The best order of 7 unequal ions on a ring

7 classical particles move on a circle of radius 1: 5 of kind A (charge q = 1) and 2 of kind B (charge q = 3). A pair at chord distance r adds qq′/r. Find the order in the ground state, and enclose its energy E₀.

Bounds, including the cost of other orders, are rounded outwards (lower ones down, upper ones up), and the closest rival's energy down and its slack up. Percentages come from the printed bounds.

Clusters first. Each pair is best off diametrically opposite, which gives AA 10 × 0.5, AB 10 × 1.5, BB 1 × 4.5. So E₀ ≥ 24.5. The sum of a triple's three such pair energies has the minimum (certified as below) AAA 1.732 (×10), AAB 3.954 (×20), ABB 8.437 (×5). Each pair lies in 5 triples, and dividing the total by 5 gives E₀ ≥ 27.71. The 35 clusters of 4, divided by 10, give 30.26. The 21 clusters of 5, divided by 10, give 32.43.

In a fixed cyclic order a pair's angle θ stays between 0 and 2π, and with r = 2 sin(θ/2) its energy has a second derivative of at least (1/8)qq′. Under shifts δ with Σqδ = 0, the pairs' Taylor terms ½ × (1/8)qq′(δ − δ′)² add up to (11/16)Σqδ², as Σq = 11. So trial angles with net torques G (per radian) bound their whole order by E ≥ E_trial − Σ (4/11)G²/q. Take AAABAAB at 0, 40, 80, 140, 200, 240, 300 degrees. For each later particle, a row gives the distance, the pair energy and the torque on that particle, each calculated from the angles.
A₁ | 0.684, 1.4619, 2.008 | 1.286, 0.7779, 0.464 | 1.879, 1.5963, 0.29 | 1.97, 0.5077, −0.045 | 1.732, 0.5774, −0.167 | 1, 3, −2.598
A₂ | 0.684, 1.4619, 2.008 | 1.532, 1.9581, 0.822 | 1.97, 0.5077, 0.045 | 1.97, 0.5077, −0.045 | 1.532, 1.9581, −0.822
A₃ | 1, 3, 2.598 | 1.732, 0.5774, 0.167 | 1.97, 0.5077, 0.045 | 1.879, 1.5963, −0.29
B₄ | 1, 3, 2.598 | 1.532, 1.9581, 0.822 | 1.97, 4.5694, 0.403
A₅ | 0.684, 1.4619, 2.008 | 1.532, 1.9581, 0.822
A₆ | 1, 3, 2.598
particle | G | slack
A₁ | 0.048 | 0.000838
A₂ | 0 | 0
A₃ | −0.048 | 0.000838
B₄ | −0.113 | 0.00155
A₅ | −0.065 | 0.00154
A₆ | 0.065 | 0.00154
B₇ | 0.113 | 0.00155
The rows' pair energies sum to 7.9212 + 6.3935 + 5.6814 + 9.5275 + 3.42 + 3. The minimum for AAABAAB is therefore in [35.9357, 35.9436].

trial for AAABAAB | lower | upper | gap/E₀
equal spacing | 30.2 | 36.7 | 18%
equilibrium rounded to 5° | 35.9357 | 35.9436 | 0.022%
equilibrium rounded to 1° | 35.930 | 35.943 | 0.036%
equilibrium rounded to 0.1° | 35.941518 | 35.941575 | 0.00016%
Measured from the final upper bound, the cluster bounds leave 32%, 23%, 16% and 9.8%.

The closest rival, AAAABAB, taken at 0, 39.2, 77.7, 117, 176.7, 238.5, 300.3, has the torques −0.003, 0.003, 0.013, −0.009, −0.006, −0.0002, 0.003, so it can't go below its energy less its slack, 35.9767 − 0.0002 = 35.9765. Certifying all 3 orders (up to rotation and reflection) at their equilibria, in interval arithmetic, took under 0.01 s.
rank | order | spacings, each to the nearest degree | E, at least
1 | AAABAAB | 40, 40, 60, 60, 41, 60, 60 | 35.941566
2 | AAAABAB | 39, 39, 39, 60, 62, 62, 60 | 35.9767
3 | AAAAABB | 39, 38, 38, 39, 60, 86, 60 | 36.092
The first equilibrium's energy is at most 35.941567. So 35.941566 ≤ E₀ ≤ 35.941567, and the ground state is AAABAAB. Any inequivalent order costs at least 0.035 more, about 0.097% of E₀.